A renormalized lower bound for the spin-1 XX chain with a field along z

Each site n ∈ ℤ has a spin Sₙ of length 1 (ħ = 1), and

H = Σₙ [−(SˣₙSˣₙ₊₁ + SʸₙSʸₙ₊₁) − 1.5 Sᶻₙ].

Bound the ground-state energy per site, e, by consistent marginals that a matrix-product tensor compresses.

Bounds are rounded outwards (lower ones down, upper ones up). Gaps come from the printed numbers.

Take the matrix-product state with A(+) = [[25, 7], [−7, 18]], A(0) = [[−16, 9], [−9, −2]] and A(−) = [[3, −4], [4, −3]]. On the entries 11, 12, 22 of a symmetric M, its transfer map M → ΣAMAᵀ is [[890, 38, 146], [−19, 327, 120], [146, −240, 337]], with leading eigenvalue 925.84. Contracting with the left and right fixed points [[0.806, −0.013], [−0.013, 0.194]] and [[0.806, 0.013], [0.013, 0.194]] (shown rounded) gives ⟨SˣₙSˣₙ₊₁ + SʸₙSʸₙ₊₁⟩ = 0.5835 and ⟨Sᶻₙ⟩ = 0.6746, so e ≤ −1.5954. Bond dimension χ = 48 gives e ≤ −1.5996. The best product state found has −1.5625, which puts the correlation energy at about 0.0371. Gaps to −1.5996, in brackets below, are fractions of that.

Minimizing the energy over density matrices of a window whose left and right marginals agree gives e ≥ −1.75001 on 2 sites (405%), −1.667 on 3 (182%), −1.627 on 4 (74%) and −1.621 on 5 (58%), the last in 0.4 s.

Beyond four sites, keep only ω = (1⊗W⊗1)ρ(1⊗W⊗1)ᵀ, of side 9χ², where W sends the inner spins to the product of their matrices: ++ → [[576, 301], [−301, 275]], +0 → [[−463, 211], [−50, −99]], +− → [[103, −121], [51, −26]], 0+ → [[−463, 50], [−211, −99]], 00 → [[175, −162], [162, −77]], 0− → [[−12, 37], [−35, 42]], −+ → [[103, −51], [121, −26]], −0 → [[−12, 35], [−37, 42]], −− → [[−7, 0], [0, −7]], and so on. If R and L multiply in one more spin's matrix on the right and on the left, the next length's ω′ ⪰ 0 has tr_right ω′ = (1⊗R)ω(1⊗R)ᵀ and tr_left ω′ = (L⊗1)ω(L⊗1)ᵀ. The state is also averaged over rotations about z, which the four-site ρ must respect. The true state meets all these conditions whatever the tensor, so each entry below is a lower bound on e. A column ends when it stalls, closes the gap or grows costly.

sites | side of ρ | the tensor above | a χ = 3 tensor with energy −1.5985
6 | 729 | −1.616 (44%), 0.4 s | −1.616 (44%), 1 s
8 | 6561 | −1.6085 (24%), 0.5 s | −1.6077 (22%), 4 s
12 | 3¹² | −1.6050 (15%), 0.8 s | −1.6038 (11%), 8 s
16 | 3¹⁶ | −1.6040 (12%), 1 s | −1.6021 (6.7%), 15 s
24 | 3²⁴ | −1.6036 (11%), 2 s | −1.6012 (4.3%), 26 s
32 | 3³² | −1.6035 (11%), 3 s | not run

Compression leaves a gap of 0.0016 at best in this table, 13 times smaller than the 0.0214 of five full sites. A random χ = 2 tensor gives −1.612 (33%) on 12 sites. Altogether −1.6012 ≤ e ≤ −1.5996. The lower bound comes from the table's entry for 24 sites and χ = 3, and the upper from the state with χ = 48, by separate certificates that are not printed.

uncertified mean | optimum on 24 sites, χ = 3 | a trial state of large χ
SˣₙSˣₙ₊₁ + SʸₙSʸₙ₊₁ | 0.6046 | 0.6001
Sᶻₙ | 0.6644 | 0.6664